Barta bounds for the 6gπ level of FB¹³⁺ at R = 0.8

An electron in ℝ³ has H = −½Δ − 9/r_A − 5/r_B in atomic units, with A and B fixed 0.8 apart. With ξ = (r_A+r_B)/0.8 and η = (r_B−r_A)/0.8, 6gπ is ρe^(iφ)f(ξ)g(η), in cylindrical ρ and φ, where f has one node and g has 3 nodes. We enclose its energy E without any integral.

Bounds are rounded outwards (lower ones down, upper ones up). Gaps come from the printed bounds.

For E = −(25/8)p², 2r_Ar_B(H−E) acts on fg as the sum of
X = −(ξ²−1)∂² − 4ξ∂ + p²(ξ²−1) − 11.2ξ and Y = −(1−η²)∂² + 4η∂ + p²(1−η²) − 3.2η.
X's second eigenvalue α and Y's fourth β grow with p and cancel at 6gπ, so α + β ≥ 0 at some p proves E ≥ −(25/8)p². Barta's inequality, applied between the nodes, keeps them within the ranges of Xf/f and Yg/g for trial functions with the right numbers of nodes. These ratios have poles unless Xf and Yg vanish at the nodes.

From below, take p = 0.952, t = (ξ−1)/(ξ+1) in [0,1), and f = (ξ+1)^(3.89) e^(−0.952ξ)h(t). Then Xf/f has the term (1.904×5.89 − 11.2)ξ ≥ 0.01456, and the rest is −15.1866 − 19.0221t − [t(1−t)²h″ + (2 + 1.972t − 7.78t²)h′]/h. Put h = (t−0.673)exp(∫v dt) with v ≈ 1.3662, which makes Xf vanish at 0.673. That makes the rest
−14.9472 − 12.1768t + 11.6296t² − 1.8665t³,
whose turning and end values are −14.9472 at t = 0, −18.4715 at 0.61 and −17.3609 at 1. Adding the ξ term's 0.01456, α ≥ −18.457.
Put g = (η+0.61)(η−0.08)(η−0.7)exp(∫v dη) with v ≈ 0.3186 + 0.0763η − 0.0065η², which makes Yg vanish at −0.61, 0.08 and 0.7. Then Yg/g = 0.9063 − 3.2η − 0.9063η² − (1−η²)(0.1778 + 0.0357η + 0.0017η² − 0.001η³ + (4×10⁻⁵)η⁴) + 4η(0.3186 + 0.0763η − 0.0065η²) − (−17.7838 − 1.9651η − 0.4556η² + 0.0388η³), the last bracket coming from differentiating the factor (η+0.61)(η−0.08)(η−0.7). That is
18.5123 + 0.0038η + 0.0306η² − 0.0280η³ + 0.0017η⁴ − 0.001η⁵ + (4×10⁻⁵)η⁶,
whose turning and end values are 18.5697 at η = −1, 18.5122 at −0.06, 18.5209 at 0.81 and 18.5193 at 1. So β ≥ 18.512, α + β ≥ 0.055, and E ≥ −(25/8)(0.952)² ≥ −2.833. Here and below, coefficients are shown rounded, but each step and value uses the exact ones.

From above, take p = 0.85, and f = (ξ+1)^(4.58) e^(−0.85ξ)h(t). Then Xf/f has the term (1.7×6.58 − 11.2)ξ ≤ −0.014, and the rest is −16.946 − 25.556t − [t(1−t)²h″ + (2 + 3.76t − 9.16t²)h′]/h. Put h = (t−0.74)exp(∫v dt) with v ≈ 2.335, which makes Xf vanish at 0.74. That makes the rest
−18.913 − 24.744t + 27.624t² − 5.452t³,
whose turning and end values are −18.913 at t = 0, −25.080 at 0.53 and −21.486 at 1. Adding the ξ term's −0.014, α ≤ −18.92.
Put g = (η+0.61)(η−0.08)(η−0.7)exp(∫v dη) with v ≈ 0.319 + 0.076η − 0.006η², which makes Yg vanish at −0.61, 0.08 and 0.7. Then Yg/g = 0.723 − 3.2η − 0.723η² − (1−η²)(0.178 + 0.036η + 0.002η² − 0.001η³ + (4×10⁻⁵)η⁴) + 4η(0.319 + 0.076η − 0.006η²) − (−17.784 − 1.965η − 0.456η² + 0.039η³)
= 18.328 + 0.004η + 0.214η² − 0.028η³ + 0.002η⁴ − 0.001η⁵ + (4×10⁻⁵)η⁶,
whose turning and end values are 18.570 at η = −1, 18.328 at −0.01 and 18.519 at 1. So β ≤ 18.57, α + β ≤ −0.35, and E ≤ −(25/8)(0.85)² ≤ −2.25.

At p = 0.952, α's floor −18.457 becomes −20.06 with the node 0.673 at 0.663 and −19.02 with the node 0.673 at 0.683. At p = 0.952, β's floor 18.512 becomes 15.57 with the node −0.61 at −0.66, 12.52 with the node −0.61 at −0.56, 15.33 with the node 0.08 at 0.03, 15.09 with the node 0.08 at 0.13, 10.38 with the node 0.7 at 0.65 and 14.25 with the node 0.7 at 0.75. Without (ξ+1)^(3.89), Xf/f would fall like −7.392ξ and give no bound.

Tuning p, the nodes and the polynomials in the two exponents, of the listed degrees in t and η, gives these bounds on E. It starts from a fit to the finite-difference results below. The slack is how far the floors lie under α and β at the true p.
degrees | lower | upper | gap/(−E) | slack under α, β | time
1, 3 | −2.82 | −2.42 | 14% | 0.3, 0.0003 | 0.1 s
1, 4 | −2.82 | −2.42 | 14% | 0.3, 4×10⁻⁵ | 0.2 s
2, 5 | −2.797 | −2.757 | 1.4% | 0.07, <10⁻⁶ | 0.1 s
2, 6 | −2.797 | −2.757 | 1.4% | 0.07, <10⁻⁶ | 0.1 s
3, 7 | −2.7899 | −2.7800 | 0.35% | 0.008, <10⁻⁶ | 0.2 s
4, 9 | −2.7893 | −2.7881 | 0.043% | 0.003, <10⁻⁶ | 0.2 s
5, 11 | −2.78897 | −2.78861 | 0.013% | 0.0004, <10⁻⁶ | 0.6 s

Finite differences, uncertified, give E ≈ −2.78892 and α = −β ≈ −18.52, with f vanishing at t ≈ 0.678 and g vanishing at η ≈ −0.609, 0.080 and 0.700.